Hydrogen in a hard sphere with a tetrahedral field, an electric field and a magnetic field

In atomic units and without spin, H = ½(p + A)² − 1/r + (x²z − y²z) + 0.5z, with A = (−y, x, 0), in the continuum ball r < 2, with ψ = 0 at its wall. Enclose E, the lowest level with L_z ≡ 0 mod 2. Levels are counted within that sector.

Bounds are rounded outwards (lower ones and floors down, upper ones up). Gaps come from the printed numbers.

Split off U = (x²z − y²z) + 0.5z + 0.5(x² + y²), which is at least −3.08 − 1 = −4.08 in the ball. The rest, including L_z, separates, and local energies bound its first levels:
level | orbital (m) | at least | with U = −4.08
1 | 1s | −0.126 | −4.206
2 | 3d (−2) | 1.327 | −2.753
3 | 2p (0) | 1.576 | −2.504
4 | 3d (0) | 3.327 | −0.753
5 | 2s | 3.327 | −0.753
6 | 4f (−2) | 3.342 | −0.738
7 | 5g (−4) | 3.646 | −0.434
8 | 3d (2) | 5.327 | 1.247
9 | 4f (0) | 5.342 | 1.262
10 | 5g (−2) | 5.646 | 1.566
11 | 6h (−4) | 6.245 | 2.165

Try f = (2 − r)Y(0, 0), where Y(ℓ, m) are normalized spherical harmonics with Condon–Shortley signs.
  (x²z − y²z)Y(0, 0) = r³[(√210/105)Y(3, 2) + (√210/105)Y(3, −2)], and ⟨r³⟩ = 10/7.
  zY(0, 0) = r[(√3/3)Y(1, 0)], and ⟨r⟩ = 1.
  (x² + y²)Y(0, 0) = r²[(2/3)Y(0, 0) − (2√5/15)Y(2, 0)], and ⟨r²⟩ = 8/7.
With ⟨½p²⟩ = 5/4 and ⟨1/r⟩ = 5/4, E ≤ 1.25 − 1.25 + 8/21 ≤ 0.381, and the variance is 1.310. Temple's bound E ≥ ⟨H⟩ − variance/(ρ − ⟨H⟩) needs a floor ρ under level 2 but above ⟨H⟩, and −2.753 is too low.

To raise it, replace U by sU − 4.08(1 − s), so that every level rises with s. A floor ρ for one level then stays valid at larger s. There, each negative root of (H − ρ)v = μ(H − ρ)²v in a basis gives a floor ρ + 1/μ for one of the levels below (Lehmann). With 511 polynomials, and each s chosen beforehand from their Ritz values:
s | floor used | new floors, from level 1 | seconds, given the matrices
0.1 | 2.165 for level 11 | −3.769, −2.274, −2.068, −0.331, −0.296, −0.249, 0.071, 1.698, 1.745, 2.034 | 0.09
0.4 | 1.698 for level 8 | −2.470, −0.889, −0.728, 0.923, 1.054, 1.215, 1.600 | 0.1
0.45 | 1.600 for level 7 | −2.255, −0.668, −0.498, 1.131, 1.278, 1.457 | 0.09
0.75 | 1.131 for level 4 | −0.972, 0.624, 0.897 | 0.1
With ρ = 0.624 as the floor for level 2, the single function f gives E ≥ 0.3810 − 1.310/0.243 ≥ −5.1. Three orthogonal functions, each normalized, do better:
function | row of H | row of H² | coefficient
(2 − r)Y(0, 0) | 0.381, 0.913, 0.309 | 1.4553, 5.3463, 0.8808 | 10
(2 − r)(r − 1)Y(0, 0) | 0.913, 3.944, 0.204 | 5.3463, 25.3079, 1.7997 | −2
r(2 − r)Y(1, 0) | 0.309, 0.204, 2.083 | 0.8808, 1.7997, 7.4923 | −1
That mixture has ⟨H⟩ ≈ 14.075/105 ≈ 0.134, ⟨H²⟩ ≈ 29.9847/105 ≈ 0.2856 and variance 0.268, so −0.42 ≤ E ≤ 0.14.

Lehmann's lower bound is Temple's for the best mixture. Here it and Ritz's upper bound use polynomials in r, x, y and z that vanish at the wall, and Δ ≈ 1.59 is the distance to level 2.
degree | functions | Lehmann from 0.624 | Ritz | gap/Δ | seconds, given the matrices
1 | 1 | −5.1 | 0.4 | 3.5 | 0.003
2 | 3 | −0.40 | 0.13 | 0.33 | 0.003
3 | 8 | −0.09 | 0.11 | 0.13 | 0.003
4 | 16 | 0.016 | 0.092 | 0.048 | 0.003
5 | 29 | 0.0791 | 0.0880 | 0.0056 | 0.004
7 | 72 | 0.08665 | 0.08758 | 5.8e-4 | 0.006
9 | 145 | 0.087543 | 0.087560 | 1.1e-5 | 0.02
11 | 256 | 0.08755893 | 0.08755929 | 2.3e-7 | 0.04
The first floor, −2.753, is below E itself.

The best function has ⟨x²z − y²z⟩ ≈ −0.0316 (f has 0), ⟨z⟩ ≈ −0.178 (f has 0) and ⟨x² + y²⟩ ≈ 0.513 (f has 0.762), and its largest weights are 0.9671 on Y(0, 0), 0.0258 on Y(1, 0), 0.0032 on Y(2, 0), 0.0026 on Y(3, −2) and 5.9e-4 on Y(3, 2) (uncertified).

Scaling the applied fields:
factor | steps in s | level 2's floor before | after | lower | upper
0.1 | 1 | 1.168 | 1.577 | −0.12268 | −0.12266
0.3 | 2 | 0.352 | 1.592 | −0.10419 | −0.10418
0.7 | 5 | −1.280 | 1.507 | −0.01592 | −0.01591
1 | 4 | −2.753 | 0.624 | 0.08755 | 0.08756
At factor 1.3 no bound was found.